Density-matrix conditions for a six-site cluster with 10 bonds in the extended Hubbard model

The six sites have one orbital each, and the 10 bonds are 1–2–3–4–5–6, 1–3, 1–6, 2–4, 2–6 and 3–5. The Hamiltonian is H = −t Σ hᵢⱼ + U Σ nᵢ↑nᵢ↓ + V Σ (nᵢ − 1)(nⱼ − 1), where hᵢⱼ = Σσ (c†ᵢσ cⱼσ + h.c.) hops along a bond. Here t = 1, U = 3 and V = 0.5 on the bonds, so energies are in units of t.

We bound E₀, the lowest energy of this finite lattice model with five electrons and any spin, by minimizing ⟨H⟩ under conditions that every two-electron density matrix obeys. The dual solutions are verified in interval arithmetic.

Bounds are rounded outwards (lower ones down, upper ones up). Gaps, gains and their percentages come from the printed numbers, and those marked ≤ are rounded up.

The one-electron levels are −3.388, −0.802, −0.187, 0.555, 1.576 and 2.247, so five free electrons leave an open shell, with one in the orbital at −0.187. The best determinant found gives E₀ ≤ −6.189 and a Lanczos vector of spin 1/2 over 300 determinants gives E₀ ≤ −6.601, a correlation energy of 0.412.

Averaged over spin rotations and the symmetry (1↔4, 2↔3, 5↔6), the one- and two-electron density matrices have 201 distinct entries, which fix ⟨H⟩ and are tied by ⟨Σnᵢ⟩ = 5 and ⟨c†c(Σnᵢ − 5)⟩ = 0. Condition D asks for ⟨A†A⟩ ≥ 0 for every combination A of products cc, which gives blocks of 21 singlet and 15 triplet pairs. Alone, it lets all 10 electron pairs take the ground state of two electrons with the one-body terms divided by 4, after the products of charges are expanded. That energy is at least −2.0512 for a singlet and −1.6793 for a triplet, so E₀ ≥ 5 + 10×(−2.0512) = −15.5120. This puts 4.47 electrons in one orbital.

Q does the same for c†c†, and G for c†c less a constant, with 36 charge and 36 spin operators. T1 and T2 ask for ⟨A†A + AA†⟩ ≥ 0 with A made of ccc or of c†cc, in which three-electron terms cancel; T2 has 216 spin-½ and 90 spin-3/2 operators. Symmetry splits the blocks further.

conditions | largest block | seconds | E₀ ≥ | gap/correlation energy
DQ | 12 | 0.05 | −7.350 | 182%
DG | 18 | 0.1 | −6.790 | 46%
DQG | 18 | 0.1 | −6.774 | 42%
DQG + T1 | 35 | 0.2 | −6.691 | 22%
DQG + T2 terms within a bond | 33 | 0.2 | −6.774 | 42%
DQG + T2 terms on any two sites | 48 | 0.2 | −6.755 | 37%
DQG + T1 + T2 | 108 | 1.0 | −6.643 | 10%
DQG at Sᶻ = ½, without the spin average | 36 | 0.6 | −6.681 | 19%

The optima found violate the missing conditions by these lowest eigenvalues, for A with a unit vector of coefficients over distinct products of spin orbitals.

optimum | Q (singlet, triplet) | G (charge, spin) | T1 (spin ½, 3/2) | T2 (spin ½, 3/2)
D | −1.4, −1.4 | −1.3, −6.7 | −1.5, −1.5 | −6.7, −6.7
DQ | imposed | −0.29, −0.12 | −0.19, −0.090 | −0.35, −0.24
DG | −0.056, ≥ 0 | imposed | −0.067, −0.014 | −0.092, −0.022
DQG | imposed | imposed | −0.015, −0.011 | −0.022, −0.023
DQG + T1 | imposed | imposed | imposed | −0.0092, −0.014

A most violated T2 operator at the DQG optimum has 0%, 52% and 48% of its weight on one, two and three sites. Of the 0.131 that T1 and T2 gain together, T1 alone brings 63% and T2 within bonds 0%. Taking one block out of DQG lowers its unrounded bound by 0.412 for G's charge block, 0.153 for G's spin block, 0.102 for D's singlets, 0.016 for Q's singlets and 0.011 for D's triplets, and by under 0.001 for Q's triplets. Some of the uncertified optimal moments compare with the symmetry-averaged trial state's as follows.

moment | DQ | DQG | all five | trial state
⟨n₁⟩ | 0.847 | 0.841 | 0.847 | 0.848
⟨n₂⟩ | 0.770 | 0.753 | 0.750 | 0.748
⟨n₅⟩ | 0.882 | 0.906 | 0.903 | 0.904
⟨n₁↑n₁↓⟩ | 0.049 | 0.089 | 0.100 | 0.105
⟨n₂↑n₂↓⟩ | 0.035 | 0.065 | 0.078 | 0.084
⟨n₅↑n₅↓⟩ | 0.051 | 0.079 | 0.094 | 0.099
⟨h₁₂⟩ | 1.097 | 1.248 | 1.272 | 1.297
⟨h₁₃⟩ | 0.348 | 0.347 | 0.342 | 0.330
⟨h₁₆⟩ | 1.004 | 1.048 | 1.058 | 1.066
⟨h₂₃⟩ | 0.753 | 0.854 | 0.870 | 0.882
⟨h₂₆⟩ | 0.636 | 0.644 | 0.644 | 0.645
⟨S₁·S₂⟩ | −0.325 | −0.264 | −0.261 | −0.262
⟨S₁·S₃⟩ | −0.025 | −0.019 | −0.018 | −0.014
⟨S₁·S₆⟩ | −0.270 | −0.223 | −0.206 | −0.201
⟨S₂·S₃⟩ | −0.159 | −0.113 | −0.098 | −0.094
natural occupation 2 | 1.756 | 1.832 | 1.848 | 1.871
natural occupation 3 | 0.882 | 0.985 | 0.990 | 0.994
natural occupation 4 | 0.241 | 0.140 | 0.125 | 0.108

As the electron number N varies, the first three rungs give these lower bounds.

N | best determinant | trial spin | E₀ ≤ | DQ | DG | DQG | last gap/correlation energy
2 | −4.40305 | 0 | −4.52041 | −4.52042 | −4.52042 | −4.52042 | ≤0.01%
3 | −5.829 | 1/2 | −6.002 | −6.225 | −6.053 | −6.037 | 20%
4 | −6.466 | 0 | −6.854 | −7.311 | −6.907 | −6.903 | 13%
5 | −6.189 | 1/2 | −6.601 | −7.350 | −6.790 | −6.774 | 42%
6 | −4.708 | 0 | −5.283 | −6.236 | −5.590 | −5.512 | 40%
7 | −2.618 | 1/2 | −3.092 | −4.019 | −3.498 | −3.327 | 50%